Eight impenetrable particles of unequal masses

Point particles of masses 3, 3, 3, 3, 4, 4, 4 and 3 keep that order in a hard box of length 1. H = −Σ(1/mᵢ)∂ᵢ², and ψ vanishes at every contact, so this is a billiard in an 8-simplex. Bound its ground energy E, in units of π².

Bounds are rounded outwards (lower ones down, upper ones up). Percentages come from the printed bounds.

Equal masses m are free fermions with E = 204/m, and adding mass lowers E, so 51 ≤ E ≤ 68.

Let s₀, …, s₈ be the gaps. Their product φ is positive, and its local energy Hφ/φ, whose minimum is a lower bound (Barta), is 2/(3s₀s₁) + 2/(3s₁s₂) + 2/(3s₂s₃) + 2/(3s₃s₄) + 1/(2s₄s₅) + 1/(2s₅s₆) + 1/(2s₆s₇) + 2/(3s₇s₈). Apply AM–GM with the weights (8, 5, 6, 6, 5, 6, 5, 8)/49. The resulting monomial is least at s = (8, 13, 11, 12, 11, 11, 11, 13, 8)/98, so π²E ≥ 8×49³/(8¹⁶·11⁴⁴·12¹²·13²⁶·15⁵·18¹²·20¹⁰·24²²)^(1/49), or E ≥ 38.13.

Dropping the kinetic energy of every (k + 1)-th particle turns it into a wall that may stand anywhere. A block between walls costs e/length², and by Hölder the blocks together cost at least (Σ∛e)³. Unequal blocks are triangles and tetrahedra, certified by finite elements. Their e and all cube roots are rounded down.

k | frozen particles | blocks' masses and e | cost
1 | 1, 3, 5, 7 | (3) 1/3; (3) 1/3; (4) 1/4; (3) 1/3 | (0.693 + 0.693 + 0.629 + 0.693)³ ≥ 19.85
1 | 2, 4, 6, 8 | (3) 1/3; (3) 1/3; (4) 1/4; (4) 1/4 | (0.693 + 0.693 + 0.629 + 0.629)³ ≥ 18.48
2 | 1, 4, 7 | (3, 3) 5/3; (4, 4) 5/4; (3) 1/3 | (1.185 + 1.077 + 0.693)³ ≥ 25.80
2 | 2, 5, 8 | (3) 1/3; (3, 3) 5/3; (4, 4) 5/4 | (0.693 + 1.185 + 1.077)³ ≥ 25.80
2 | 3, 6 | (3, 3) 5/3; (3, 4) 1.450; (4, 3) 1.450 | (1.185 + 1.131 + 1.131)³ ≥ 40.95
3 | 1, 5 | (3, 3, 3) 14/3; (4, 4, 3) 3.888 | (1.671 + 1.572)³ ≥ 34.10
3 | 2, 6 | (3) 1/3; (3, 3, 4) 4.237; (4, 3) 1.450 | (0.693 + 1.618 + 1.131)³ ≥ 40.77
3 | 3, 7 | (3, 3) 5/3; (3, 4, 4) 3.888; (3) 1/3 | (1.185 + 1.572 + 0.693)³ ≥ 41.06
3 | 4, 8 | (3, 3, 3) 14/3; (4, 4, 4) 7/2 | (1.671 + 1.518)³ ≥ 32.43

Each particle moves in k of its k + 1 rows, so E ≥ 19.85 + 18.48 ≥ 38.33, E ≥ (25.80 + 25.80 + 40.95)/2 ≥ 46.27 and E ≥ (34.10 + 40.77 + 41.06 + 32.43)/3 ≥ 49.45. From above, try Πsᵃ, with a power a for each gap.

gap | adjacent Σ1/m | a | Σ(1/m)/(2a − 1) | mean s
s₀ | 1/3 | 5/4 | 2/9 | 3.5/35 = 0.100
s₁ | 1/3 + 1/3 = 2/3 | 3/2 | 1/3 | 4/35 = 0.114
s₂ | 1/3 + 1/3 = 2/3 | 3/2 | 1/3 | 4/35 = 0.114
s₃ | 1/3 + 1/3 = 2/3 | 3/2 | 1/3 | 4/35 = 0.114
s₄ | 1/3 + 1/4 = 7/12 | 3/2 | 7/24 | 4/35 = 0.114
s₅ | 1/4 + 1/4 = 1/2 | 3/2 | 1/4 | 4/35 = 0.114
s₆ | 1/4 + 1/4 = 1/2 | 3/2 | 1/4 | 4/35 = 0.114
s₇ | 1/4 + 1/3 = 7/12 | 3/2 | 7/24 | 4/35 = 0.114
s₈ | 1/3 | 5/4 | 2/9 | 3.5/35 = 0.100

With Σ(2a + 1) = 35 and the fourth column's sum, Dirichlet's integral gives π²E ≤ 34×33×(91/36)/4. A polynomial factor improves on it:

degree | terms | E ≤ | excess over 51.00 | time
0 | 1 | 71.85 | 41% | 4 ms
1 | 9 | 71.29 | 40% | 5 ms
2 | 45 | 66.30 | 30% | 7 ms
3 | 165 | 65.11 | 28% | 30 ms

So 51.00 ≤ E ≤ 65.11, where the lower bound is the equal-mass one, which no later step beats. The last trial state has the mean gaps (0.095, 0.120, 0.121, 0.121, 0.116, 0.110, 0.109, 0.114, 0.094).